Bounds on the spread of a 4σu hole in dichlorine

Dichlorine, Cl₂, has a bond of 2.01 Å along z. Ĥ is the Coulomb Hamiltonian of 12 electrons (22 more are frozen) in 9 orbitals: 4σu² 5σg² 2πu⁴ 2πg⁴ of Hartree–Fock (RHF) in cc-pVTZ, and the span of their 3 most occupied MP2 natural virtuals. Its rounded integrals define a finite-basis problem, not the continuum one. Energies are in eV, with totals counted from E(RHF) = −918.998 Eh. The Fock levels are 4σu −27.67, 5σg −16.12, 2πu −15.41, 2πg −12.12, 5σu 2.94 and 3πu 15.14. Percentages are uncertified weights of vectors in excitations i → a of the RHF determinant (only the largest are listed).

ψ is the lowest of 362 ¹Ag states (in D₂h). An electron is suddenly removed from 4σu. Bound the probability F(t) that the ion is left less than t above ψ, from k Lanczos steps on the normalized hole state. Their diagonal and off-diagonal elements a_k and b_k are fixed by its first 2k energy moments (ψ comes from an untimed, verified diagonalization). Bounds are rounded outwards. Widths are taken from the printed bounds; other table entries, intermediate steps and diagnostics use unrounded values.

The 4σu spin orbital has occupation 0.9970, and its hole spreads over 768 ²B₁u states with mean a₁ = 27.756, against Koopmans' 27.67. The variance, b₁² = 3.651², is 60% 5σg 2πg → 3πu, 24% 5σg² → 5σu and 10% 4σu 2πu → 3πu. By Cantelli, F(24) ≤ 3.651²/(3.651² + 3.756²) ≈ 0.486 and F(36) ≥ 8.244²/(3.651² + 8.244²) ≈ 0.836.

With a₂ = 37.691 and b₂ = 11.697, the orthonormal polynomials at t = 30 are p₁ = 2.244/3.651 = 0.6146 and p₂ = (−7.691×0.6146 − 3.651)/11.697 = −0.7162. So a line at 30 can hold at most 1/(1 + 0.6146² + 0.7162²) ≈ 0.529. It does so when the Lanczos matrix is extended to 3×3 with the diagonal element 30 − 11.697×0.6146/(−0.7162) ≈ 40.0, which gives the rounded weights 0.4598 at 24.6, 0.5288 at 30 and 0.0114 at 50.9. By the Chebyshev–Markov–Stieltjes inequalities, its weight below t, without and with that line, encloses the true one: F(30) is in [0.459, 0.989]. No gap is needed.

The chain goes on with (a, b) = (55.9, 17.6), (58.2, 24.5), …, and 32 steps take 12 ms. The table bounds F(t), and its last row the most that any cell of a fine partition of the energy axis can hold:
t | k = 1 | k = 2 | k = 4 | k = 8 | k = 16 | k = 32
24 | [0, 0.486] | [0, 0.351] | [0, 0.240] | [0, 0.220] | [0, 0.199] | [0.112, 0.113]
26 | [0, 0.813] | [0, 0.794] | [0.001, 0.778] | [0.024, 0.709] | [0.126, 0.488] | [0.417, 0.418]
27 | [0, 0.959] | [0.002, 0.948] | [0.099, 0.874] | [0.129, 0.854] | [0.189, 0.782] | [0.417, 0.418]
28 | [0.004, 1] | [0.098, 0.976] | [0.287, 0.916] | [0.339, 0.896] | [0.431, 0.879] | [0.802, 0.865]
29 | [0.103, 1] | [0.287, 0.985] | [0.437, 0.946] | [0.519, 0.919] | [0.676, 0.891] | [0.871, 0.878]
30 | [0.274, 1] | [0.459, 0.989] | [0.544, 0.968] | [0.634, 0.938] | [0.783, 0.897] | [0.877, 0.878]
32 | [0.574, 1] | [0.674, 0.995] | [0.690, 0.991] | [0.758, 0.971] | [0.850, 0.910] | [0.877, 0.878]
36 | [0.836, 1] | [0.845, 1] | [0.879, 0.998] | [0.894, 0.996] | [0.908, 0.995] | [0.966, 0.978]
any one line | ≤ 1 | ≤ 0.96 | ≤ 0.82 | ≤ 0.75 | ≤ 0.61 | ≤ 0.45

Diagonalization (uncertified) finds the main lines 0.11 at 23.55 (53% 2πu² → 5σu), 0.30 at 25.71 (32% 5σg² → 5σu), 0.45 at 27.92 (42% 4σu hole) and 0.052 at 34.64 (43% 5σg 2πg → 3πu). The widest interval left, at t = 28, is 0.08 eV from the line at 27.92. At k = 32, the moments prove that no state of the ion holds half of the 4σu hole, so the orbital picture fails for it.

For each hole, the same bounds on F at a window's two ends bound the weight in it:
hole | occupation | a₁ | b₁ | k | heaviest Ritz line | window | weight in it
4σu | 0.997 | 27.76 | 3.65 | 32 | 0.446 at 27.92 | 26 to 30 | [0.460, 0.461]
5σg | 0.977 | 16.74 | 4.31 | 32 | 0.960 at 16.06 | 14 to 18 | [0.959, 0.960]
2πu | 0.997 | 15.43 | 3.99 | 32 | 0.921 at 14.35 | 12 to 16 | [0.920, 0.921]
2πg | 0.995 | 12.25 | 4.56 | 32 | 0.960 at 11.38 | 9 to 13 | [0.960, 0.961]